Weighted clusters for the spin-1/2 Heisenberg model on a six-coordinated hexagonal net, J = (0.6, −1, 0.5)

Spins 1/2 sit on an infinite six-coordinated hexagonal net. Its 3D cell has six sites (A1 to A6), and A5(1,1,0) is A5 shifted by (1,1,0) cells. Each cell's 18 bonds form three symmetry classes:
class 1, J₁ = 0.6: A1–A5, A1–A6, A2–A3, A2–A4, A3–A4, A5–A6 (making triangles)
class 2, J₂ = −1: A1–A5(1,1,0), A1–A6(0,1,0), A2–A3(1,1,0), A2–A4(1,0,0), A3–A4(0,−1,0), A5–A6(−1,0,0) (making triangles)
class 3, J₃ = 0.5: A1–A2, A1–A2(0,0,−1), A3–A6, A3–A6(0,0,1), A4–A5, A4–A5(0,0,1) (making chains)
H = Σ J Sᵢ·Sⱼ counts each bond once, with ħ = 1. Bound the ground-state energy per site, e.

Bounds are rounded outwards (lower ones down, upper ones up). Unless stated otherwise, gaps and percentages come from the printed numbers.

Let c₁, c₂, c₃ be the means of ⟨S·S⟩ over each class. Then e = 0.6 c₁ − c₂ + 0.5 c₃. Adding angular momenta shows −c₂ ≥ −1/4 on a bond, 2c₁ + 2c₃ ≥ −3/2 on a four-arm star (A1, A2, A5, A6, A2(0,0,−1)) and 3c₁ ≥ −3/4 on a triangle (A1, A5, A6). Multiplying by 1, 0.25 and 1/30 and summing gives e ≥ −0.6500.

Any state bounds e from above. These repeat a unit along the given cell vectors, perhaps with commuting or disjoint gates on top, so that interval arithmetic can evaluate them on the infinite lattice.
optimized unit | repeated by | e ≤
24 unentangled spins | (2,0,0) (0,2,0) (0,0,1) | −0.3878
24 spins with 72 commuting gates exp(−iθSᶻSᶻ), one a bond, in local axes | (2,0,0) (0,2,0) (0,0,1) | −0.4216
two 12-site clusters | (2,0,0) (0,2,0) (0,0,1) | −0.4144
two 12-site clusters joined by six 4-site gates | (2,0,0) (0,2,0) (0,0,1) | −0.4244

For Anderson's cluster bound, spread one cell's total couplings, 3.6 for c₁, −6 for c₂ and 3 for c₃, over the matching terms in a cluster, to make an operator W. Averaged over its symmetry copies, ⟨W⟩ = 6e in the ground state, so e ≥ λ/6 for its lowest eigenvalue λ. The weights can be tuned, and other terms added with weights that cancel over equivalent places, since neither changes that average. These are five of 46 clusters tried with tuned weights, each the best trade-off of bound and simplicity in its size range, except IV, picked as a weaker contrast:
I, A1 with its six neighbours: A1, A5, A6, A6(0,1,0), A5(1,1,0), A2, A2(0,0,−1)
II, a class-2 bond with five of its nine neighbours and two further sites: A1, A5(1,1,0), A6(0,1,0), A6(1,1,0), A1(1,1,0), A2, A2(0,0,−1), A3(1,1,0), A3(1,1,−1)
III, a class-2 bond with seven of its nine neighbours and two further sites: A1, A5(1,1,0), A6(0,1,0), A6(1,1,0), A1(1,1,0), A6, A5, A2, A2(0,0,−1), A3(1,1,0), A3(1,1,−1)
IV, a hexagon with six of its 18 neighbours: A1, A5, A6(−1,0,0), A1(−1,0,0), A5(0,1,0), A6(0,1,0), A4, A2(−1,0,0), A3(0,1,0), A4(0,0,−1), A2(−1,0,−1), A3(0,1,−1)
V, a class-2 bond with its nine neighbours and two further sites: A1, A5(1,1,0), A6(0,1,0), A6(1,1,0), A1(1,1,0), A6, A5, A2, A2(0,0,−1), A4(1,1,0), A4(1,1,−1), A3(1,1,0), A3(1,1,−1)

The table has certified lower bounds on e, with the number of free weights in brackets. The gap is from a row's best bound to the best trial state's energy, relative to that energy's magnitude, 0.4244.
cluster | sites | bonds by class | equal weights | tuned weights | added pair terms | added four-site terms | gap | seconds
I | 7 | 3+3+2 | −0.6256 | −0.5748 (4) | none free | none free | 35% | <0.1
II | 9 | 3+5+4 | −0.5728 | −0.5188 (6) | −0.5151 (9) | none free | 21% | 0.3
III | 11 | 6+5+4 | −0.5837 | −0.5114 (9) | −0.4957 (19) | −0.4933 (43) | 16% | 2
IV | 12 | 3+9+6 | −0.6678 | −0.5971 (1) | −0.5936 (2) | none free | 40% | 0.4
V | 13 | 8+5+6 | −0.5505 | −0.5008 (11) | −0.4827 (27) | not run | 14% | 4
On V, tuned weights close 39% of the gap from −0.5505 and added pair terms 14%. The 11 sites of III beat the 12 of IV by 0.1003.

Number the sites of V from 1 to 13. Each row's terms share its weight evenly.
for | terms | equal weight | mean in a ground state of that W | tuned weight
c₁ | 1–6 | 0.45 | 0.000 | 0.56
c₁ | 1–7 | 0.45 | 0.000 | 0.55
c₁ | 2–4 | 0.45 | −0.092 | 0.88
c₁ | 2–5 | 0.45 | −0.292 | 0.53
c₁ | 4–5 | 0.45 | −0.200 | 0.41
c₁ | 6–7 | 0.45 | −0.750 | 0.29
c₁ | 10–12, 11–13 | 0.9 | −0.392 | 0.38
c₂ | 1–2 | −1.2 | 0.191 | −3.26
c₂ | 1–3 | −1.2 | 0.236 | −0.04
c₂ | 2–3 | −1.2 | 0.228 | −0.25
c₂ | 8–12, 9–13 | −2.4 | 0.202 | −2.45
c₃ | 1–8, 1–9 | 1 | −0.384 | 1.36
c₃ | 2–10, 2–11 | 1 | −0.302 | 1.02
c₃ | 4–12, 4–13 | 1 | −0.393 | 0.62
Equal weights let c₁ be −0.750 on 6–7 but 0.000 on the equivalent 1–6. Tuning gives these two terms the weights 0.29 and 0.56, and both means become −0.197 in a mixture of the tuned W's lowest states. For total Sᶻ = 1/2, 3/2, 5/2, 7/2, 9/2, W's lowest levels are −3.0053, −3.0053, −3.0051, −2.9083, −2.6303, and no other sector goes below the least of them. With these rounded weights, interval Cholesky factorization proves W ≥ −3.0053, so e ≥ −0.5009. The table's −0.5008 comes from a separate certificate, with the weights tuned to seven decimals.

That optimum still tells apart operators that the lattice makes equivalent. Added terms equalize the sets (a), (b) and (c) in turn, each the best of up to four tried, using six of the 16 further free weights.
set | added terms | mean just before its turn | weight
(a) | S·S on 2–12, 2–13 | −0.012 | −0.388
(a) | S·S on 5–10, 5–11 | 0.048 | 0.144
(a) | S·S on 6–8, 6–9 | 0.125 | 0.244
(b) | S·S on 1–12, 1–13 | −0.111 | 0.84
(b) | S·S on 2–8, 2–9 | −0.155 | −0.402
(b) | S·S on 3–10, 3–11 | −0.244 | −0.438
(c) | S·S on 1–10, 1–11 | −0.158 | 0.224
(c) | S·S on 3–8, 3–9 | −0.214 | −0.397
(c) | S·S on 4–8, 4–9 | −0.117 | 0.173
The 14 earlier weights are now 0.898, 0.676, 0.687, 0.514, 0.282, 0.387, 0.156, −4.259, −0.609, −0.901, −0.231, 1.781, 0.95, 0.269. With this rounding, W ≥ −2.9443, so e ≥ −0.4908, a gain of 0.0101. With unrounded weights, the three steps bring 22%, 56% and 23% of the gain (101% in all, owing to rounding). The table's −0.4827 comes from a separate certificate, with all 27 free weights tuned to seven decimals.

The best lower bound is the table's entry for V with added pair terms, whose certificate isn't printed. So −0.4827 ≤ e ≤ −0.4244, which is 0.0366 to 0.0949 below the unentangled state's −0.3878. Diagonalizing 18 sites with periods (1,1,−1) (1,0,1) (0,1,1) gives an uncertified −0.3954, which the upper bound rules out for the infinite lattice.
uncertified mean | optimum of cluster V | best trial state | difference × coefficient in e
c₁ | −0.1981 | −0.1647 | 0.0200
c₂ | 0.2091 | 0.1920 | 0.0171
c₃ | −0.3094 | −0.2673 | 0.0211
The last column adds up to 0.0582, which differs from cluster V's gap of 0.0583 owing to rounding.

Retuning cluster V, without added terms, at other values of J₃ gives these bounds, beside its uncertified means:
J₃ | e ≥ | c₁ | c₂ | c₃
−0.1 | −0.3945 | −0.23 | 0.25 | 0.11
0.1 | −0.3986 | −0.23 | 0.24 | −0.16
0.3 | −0.4407 | −0.22 | 0.23 | −0.26
0.7 | −0.5733 | −0.18 | 0.20 | −0.38
0.9 | −0.6533 | −0.16 | 0.18 | −0.41
1.3 | −0.8261 | −0.14 | 0.17 | −0.45
Used as a trial state at another J₃, the original ground state has energy e + (c₃)(J₃ − 0.5), which can't be below that row's bound. Since e ≤ −0.4244, J₃ = 1.3 gives c₃ ≥ (−0.8261 + 0.4244)/0.8 ≥ −0.503 and J₃ = 0.1 gives c₃ ≤ (−0.3986 + 0.4244)/(−0.4) ≤ −0.064.